Delsarte–Yudin bounds for 8 axes on ℝP² with the flat-topped repulsion exp(−(r/0.8)³)

N = 8 undirected axes in ℝ³ act as classical particles. Two at an angle θ have the distance r = sin θ. The energy E sums exp(−(r/0.8)³) over all 28 pairs, and E₀ is its minimum. Particles may coincide.

Bounds are rounded outwards (lower ones down, upper ones up). Gaps and the slack on the trial come from the printed bounds, and shares of the slack are rounded so that they add up.

Write exp(−(r/0.8)³) as f(t), with t = cos²θ. The zonal polynomials of ℝP² are P₁ = (3t − 1)/2, P₂ = (35t² − 30t + 3)/8, P₃ = (231t³ − 315t² + 105t − 5)/16, P₄ = (6435t⁴ − 12012t³ + 6930t² − 1260t + 35)/128, P₅ = (46189t⁵ − 109395t⁴ + 90090t³ − 30030t² + 3465t − 63)/256, … By the addition theorem, each structure factor S_k = 1 + (1/4) Σ_pairs P_k(t) is a sum of squares. For h = Σ c_k P_k,
E = 32 c₀ − 4 h(1) + Σ_pairs (f − h) + 4 Σ_(k≥1) c_k S_k,
so E₀ ≥ 32 c₀ − 4 h(1) if h ≤ f and c₁, c₂, … ≥ 0. Numerically f = 0.392 + 0.587 P₁ + 0.0922 P₂ − 0.0414 P₃ − 0.0209 P₄ − 0.00514 P₅ − 0.00151 P₆ + … The negative P₃ term rules out h = f.

Linear programs find h, and interval arithmetic proves h ≤ f. The dual optimum (uncertified) gives a particle w partners at each contact point t, and its first negative S_k shows the least degree worth trying next.
degree | t (w) with w ≥ 0.01 | f(t) | lower bound | next S_k ≤ −0.002 (k ≤ 30) | seconds
1 | 0.238 (7) | 0.273 | 7.639 | S₂ = −0.89 | 0.05
2 | 0.2 (6.7), 1 (0.33) | 0.247, 1 | 7.925 | – | 0.05

The best of 300 descents puts the particles on 7 sites, to within r = 0.02: 1 site holding 2 and 6 sites holding 1. Pairs of sites lie at t = 0.065 (×6), 0.164 (×6), 0.339 (×6), 0.452 (×3). Its S_k start 0.028, 0.20, 2.5, 0.71, 1.4, 1.1. Its verified energy gives 7.925 ≤ E₀ ≤ 8.178. Random positions average 10.987, so the correlation energy (the amount that the upper bound saves) is 2.809. Relative to the correlation energy, the gap is 19% at degree 1 and 9.0% at 2.

A short certificate is exactly
h = 0.371 + 0.54 P₁ + 0.08 P₂,
with h ≤ f proved on 11 subintervals. It has h(1) = 0.991 against f(1) = 1, so E₀ ≥ 7.908. Its slack on the trial is 0.270. From unrounded values, the S_k supply 46.4% of that, including S₁ (22.6%) and S₂ (23.8%). The table shares out the rest, assigning the trial's pairs to the nearest local minimum of f − h.
t | P₁, P₂ | f | h | pairs | share of slack
0.204 | −0.194, −0.208 | 0.250 | 0.250 | 27 | 50.3%
1 | 1, 1 | 1.000 | 0.991 | 1 | 3.3%

The same h gives E₀ ≥ 0.1855N² − 0.4955N for every N.
N | lower | trial's sites × occupancy | upper
6 | 3.70500 | 6×1 | 3.70806
7 | 5.621 | 7×1 | 5.738
8 | 7.908 | 1×2 + 6×1 | 8.178
9 | 10.566 | 1×2 + 7×1 | 10.923
10 | 13.595 | 4×2 + 2×1 | 13.943

Must particles come close? If all pairs have r ≥ r₀, h ≤ f is only needed there, and degree 30 gives E ≥ 8.079 for r₀ = 0.4, E ≥ 8.121 for r₀ = 0.5 and E ≥ 8.150 for r₀ = 0.6. The upper bound isn't exceeded, so this decides nothing.